Certified correlations of the spin-(1, ½, ½, 1) Heisenberg orthogonal-dimer chain

Each cell n ∈ ℤ has spins aₙ, bₙ, cₙ and dₙ of lengths 1, ½, ½ and 1 (ħ = 1), and

H = Σₙ [aₙ·bₙ + aₙ·cₙ + bₙ·dₙ + cₙ·dₙ − 0.5 (bₙ·cₙ + dₙ·aₙ₊₁)].

Bound the mean of O = cₙ·aₙ₊₁, averaged over n, in every ground state, and then other correlations.

Bounds are rounded outwards (lower ones down, upper ones up). Widths come from the printed bounds.

The spectrum of O runs from −1 to 0.5. A matrix-product state of bond dimension χ = 48 has energy at most U = −3.4665 per cell. A ground state of H is a trial state for H + tΣₙO, so if that operator's energy is at least L(t), then t⟨O⟩ ≥ L(t) − U.

For t = 0.5, that operator is the sum of the translates of

K = a₂·b₂ + a₂·c₂ + b₂·d₂ + c₂·d₂ − 0.5 b₂·c₂ − 0.4 d₁·a₂ − 0.1 d₂·a₃ + 0.5 c₂·a₃.

The lowest sectors of K begin at −3.239 for total spin 1, −3.490 for 2 and −3.737 for 3. So ⟨O⟩ ≥ (−3.737 + 3.4665)/0.5 ≥ −0.541.

For t = −0.5, take

K = a₁·b₁ + a₁·c₁ + b₁·d₁ + c₁·d₁ − 0.5 b₁·c₁ − 0.5 d₁·a₂ − 0.5 c₁·a₂.

The lowest sectors of K begin at −2.680 for total spin 0, −3.053 for 1 and −3.4034 for 2. So ⟨O⟩ ≤ (−3.404 + 3.4665)/(−0.5) ≤ −0.125.

Averaged over translations, any state's density matrix on the consecutive sites b₁, c₁, d₁, a₂, b₂, c₂, d₂, a₃, b₃ (written b₁…b₃) has equal marginals on its first and last five spins. Minimizing the energy over all such matrices, at round values of t picked with hindsight from the optimization below, gives:

t | L(t) | ⟨O⟩
−0.5 | −3.346 | ≤ −0.241
−0.2 | −3.4128 | ≤ −0.268
−0.1 | −3.4429 | ≤ −0.236
0.1 | −3.5142 | ≥ −0.477
0.2 | −3.5550 | ≥ −0.443
0.5 | −3.697 | ≥ −0.461

With t optimized for each side, and shown rounded, the interval closes as follows. Each row rests on separate certificates, which are not printed. Widths are fractions of the operator's spectral range.

best cluster tried of each length, by L(0) | L(0) | best t (lower, upper) | ⟨O⟩ | width | time
a₁…a₂ | −3.540 | 0.70, −0.617 | −0.586 to −0.131 | 30% | 0.8 s
d₁…a₃ | −3.524 | 0.5937, −0.569 | −0.537 to −0.140 | 26% | 0.2 s
c₁…a₃ | −3.511 | 0.53, −0.494 | −0.532 to −0.183 | 23% | 0.4 s
b₁…a₃ | −3.478 | 0.255, −0.24 | −0.443 to −0.266 | 12% | 0.9 s
b₁…b₃ | −3.477 | 0.247, −0.23 | −0.441 to −0.269 | 11% | 3 s

Without any U, b₁…b₃ allows −1 to 0.5; with U = −2.62499 (χ = 1), −0.942 to 0.434; with U = −3.168 (χ = 2), −0.767 to 0.128.

The same method bounds other means. The last two columns, from the density matrix that gives L(0) and from the trial state, are uncertified.

operator | spectral range | proved on b₁…b₃ | width | at L(0) | trial state
aₙ·bₙ | 1.5 | −0.799 to −0.671 | 8.5% | −0.738 | −0.739
bₙ·cₙ | 1 | 0.2467 to 0.25 | 0.33% | 0.2500 | 0.2500
dₙ·aₙ₊₁ | 3 | 0.718 to 0.861 | 4.8% | 0.796 | 0.772
(dₙ·aₙ₊₁)² | 3 | 1.003 to 1.047 | 1.5% | 1.019 | 1.023
cₙ·aₙ₊₁ | 1.5 | −0.441 to −0.269 | 11% | −0.356 | −0.333
aₙ·dₙ | 3 | 0.971 to 1 | 0.97% | 0.999 | 0.994
cₙ·bₙ₊₁ | 1 | 0.097 to 0.185 | 8.8% | 0.144 | 0.126
aₙ·aₙ₊₁ | 3 | 0.679 to 0.903 | 7.5% | 0.806 | 0.727
aₙ·bₙ₊₁ | 1.5 | −0.523 to −0.215 | 21% | −0.366 | −0.281

These averages over n have consequences. The spins aₙ and bₙ are entangled for at least some n, as −0.671 < −0.5, the limit for separable states.